Order of two Bloch levels at Γ in a face-centred cubic lattice with space group Fd3̄

A particle in the infinite continuum has H = −∇² + V, with

V = 0.8 C₁ − 0.6 C₂
C₁ = cos(3x + y + z) + cos(3x + y − z) + cos(3x − y + z) − cos(3x − y − z) + cyclic
C₂ = cos(5x + 3y + z) + cos(5x + 3y − z) − cos(5x − 3y + z) + cos(5x − 3y − z) + cyclic

Lengths are in units of a/2π and energies of (2πħ/a)²/2m, for a cube of side a. Reciprocal vectors G = (h, j, l) have integer entries that are all even or all odd, and |G|² = h² + j² + l².

At Bloch vector k = (0, 0, 0), sector A is even under (x, y, z) → (−x + π/2, −y + π/2, z), and odd under (y + π/2, −z, x + π/2). Sector B is even under (−x, y + π/2, z + π/2) and (z, x, y). Bound their lowest levels, E_A and E_B, and Δ = E_B − E_A. “+ cyclic” adds the two images, under x → y → z → x, of all the terms before it in its sum.

Bounds are rounded outwards (lower ones down, upper ones up), and each term in a sum's upper bound is rounded up. Percentages and bounds on Δ come from the printed numbers.

Term by term V ≥ −(0.8×12 + 0.6×12) = −16.8, and subdividing the cell proves V ≥ v = −11.9.

Sector A has symmetrized waves of kinetic energy 3, 4, 11, …, of which ten are needed.

function | kinetic energy t | mean square
f₁ = sin(x + y) cos z + cos(x − y) sin z | 3 | 1/2
f₂ = sin 2x + sin 2y + sin 2z | 4 | 3/2
f₃ = sin 2x sin 2y sin 2z | 12 | 1/8
f₄ = sin(4x + 2y) − sin(4x − 2y) + cyclic | 20 | 3
f₅ = sin(4x + 2z) − sin(4x − 2z) + cyclic | 20 | 3
f₆ = sin 4x cos 2y cos 2z + cyclic | 24 | 3/8
f₇ = cos 4x cos 4y sin 2z + cyclic | 36 | 3/8
f₈ = sin 6x sin 2y sin 2z + cyclic | 44 | 3/8
f₉ = sin(6x + 4y) + sin(6x − 4y) + cyclic | 52 | 3
f₁₀ = cos 6x sin 4y cos 2z + cyclic | 56 | 3/8

C₁f₁ = −f₂ − 3 f₃ + (1/2) f₄ + (1/2) f₅ + f₆
C₂f₁ = −(1/2) f₄ − f₆ + f₇ − f₈ + (1/2) f₉ + f₁₀
Vf₁ = −0.8 f₂ − 2.4 f₃ + 0.7 f₄ + 0.4 f₅ + 1.4 f₆ − 0.6 f₇ + 0.6 f₈ − 0.3 f₉ − 0.6 f₁₀

So f₁ has energy θ = 3, and squared couplings (after normalization) w₂ = 0.8²×3 = 1.92, w₃ = 2.4²/4 = 1.44, w₄ = 0.7²×6 = 2.94, w₅ = 0.4²×6 = 0.96, w₆ = 1.4²×(3/4) = 1.47, w₇ = 0.6²×(3/4) = 0.27, w₈ = 0.6²×(3/4) = 0.27, w₉ = 0.3²×6 = 0.54 and w₁₀ = 0.6²×(3/4) = 0.27. W = V − v is nonnegative with mean 11.9 in f₁, so Cauchy–Schwarz gives W ≥ |Wf₁⟩⟨Wf₁|/⟨f₁, Wf₁⟩ (Aronszajn). This rank-one term lifts the lowest level of −∇² + v from −8.9 to at least E, for any E between that and the next level, −7.9, at which Σ w/(t + v − E) ≤ 11.9²/(E + 8.9) − 11.9. At E = −7.92 the left side is 1.92/0.02 + 1.44/8.02 + 3.9/16.02 + 1.47/20.02 + 0.27/32.02 + 0.27/40.02 + 0.54/48.02 + 0.27/52.02 ≤ 96.000 + 0.180 + 0.244 + 0.074 + 0.009 + 0.007 + 0.012 + 0.006 = 96.532 and the right is at least 132.6, so E_A ≥ −7.92. V averages 0 in f₂, so f₁ + u f₂ has energy (3 − 4.8 u + 12 u²)/(1 + 3 u²), and u = 0.41 gives E_A ≤ 2.03.

Sector B starts at t = 0, 3, 8, …, of which three are needed.

function | t | mean square
g₁ = 1 | 0 | 1
g₂ = cos(3x + y + z) + cos(3x + y − z) + cos(3x − y + z) − cos(3x − y − z) + cyclic | 11 | 6
g₃ = cos(5x + 3y + z) + cos(5x + 3y − z) − cos(5x − 3y + z) + cos(5x − 3y − z) + cyclic | 35 | 6

C₁g₁ = g₂
C₂g₁ = g₃
Vg₁ = 0.8 g₂ − 0.6 g₃

Here θ = 0, and w₂ = 0.8²×6 = 3.84 and w₃ = 0.6²×6 = 2.16. Now W has mean 11.9, and E = −8.91 lies between −11.9 and −8.9. The sum is 3.84/8.01 + 2.16/32.01 ≤ 0.480 + 0.068 = 0.548, against 11.9²/2.99 − 11.9 ≥ 35.461, so E_B ≥ −8.91. V averages 0 in g₂, so g₁ + u g₂ has energy (9.6 u + 66 u²)/(1 + 6 u²), and u = −0.071 gives E_B ≤ −0.33.

So far −10.94 ≤ Δ ≤ 7.59, which leaves the order open. Now let P project on a sector's n functions of least kinetic energy, listed above or not. Ritz's upper bound ignores the rest. Schur's lower bound keeps the couplings to them, but lowers V to −11.9 among them. Aronszajn's lowers W = V + 11.9 ≥ 0 to WP(PWP)⁻¹PW, and also bounds the second level, which Temple's inequality needs.

sector | n | Ritz (upper) | Schur | Aronszajn | Temple | (upper − best lower)/splitting | time
A | 1 | 3.00 | −8.09 | −7.92 | no bound | 621% | 4 ms
A | 3 | 1.93 | −0.93 | −0.47 | no bound | 136% | 4 ms
A | 7 | 1.48 | 1.21 | 1.23 | −0.23 | 14% | 5 ms
A | 16 | 1.343 | 1.310 | 1.311 | 0.896 | 1.8% | 6 ms
A | 38 | 1.31752 | 1.31693 | 1.31694 | 1.30224 | 0.033% | 10 ms
A | 84 | 1.3170047 | 1.3170018 | 1.3170018 | 1.3168678 | 0.00016% | 21 ms
B | 1 | 0.00 | −8.91 | −8.91 | no bound | 506% | 5 ms
B | 3 | 0.00 | −2.81 | −2.35 | no bound | 134% | 5 ms
B | 7 | −0.36 | −0.49 | −0.48 | −1.62 | 6.8% | 5 ms
B | 16 | −0.4396 | −0.4428 | −0.4427 | −0.5044 | 0.18% | 6 ms
B | 37 | −0.44206 | −0.44222 | −0.44222 | −0.44738 | 0.0091% | 10 ms
B | 82 | −0.44219572 | −0.44219628 | −0.44219628 | −0.44223235 | 3.2×10⁻⁵% | 23 ms

Hence −1.75920098 ≤ Δ ≤ −1.75919752, and B is lower. Among all the levels at this k (uncertified), E_A is band 2 and E_B is band 1.

First-order perturbation theory gives Δ = −3. Second order gives 3 − 1.92/1 − 1.44/9 − 3.9/17 − 1.47/21 − 0.27/33 − 0.27/41 − 0.54/49 − 0.27/53 ≈ 0.590 for A, which is provably too low, by about 41% of |Δ|. For B it gives 0 − 3.84/11 − 2.16/35 ≈ −0.411, which is provably too high, by about 1.8% of |Δ|.

Against E_A ≈ 1.3170, at n = 7 the Ritz value, 1.4748, is 0.1578 too high and the Schur bound, 1.2189, is 0.0981 too low. The omitted part of the state has mean kinetic energy 32 and mean potential −2 (uncertified), where the bound assumes −11.9. Giving every omitted function the least of their kinetic energies, 24, makes the Schur bound 1.0280, which multiplies its error by 2.9. Using the floor −16.8 instead makes the Schur bound 1.0940, which multiplies its error by 2.3.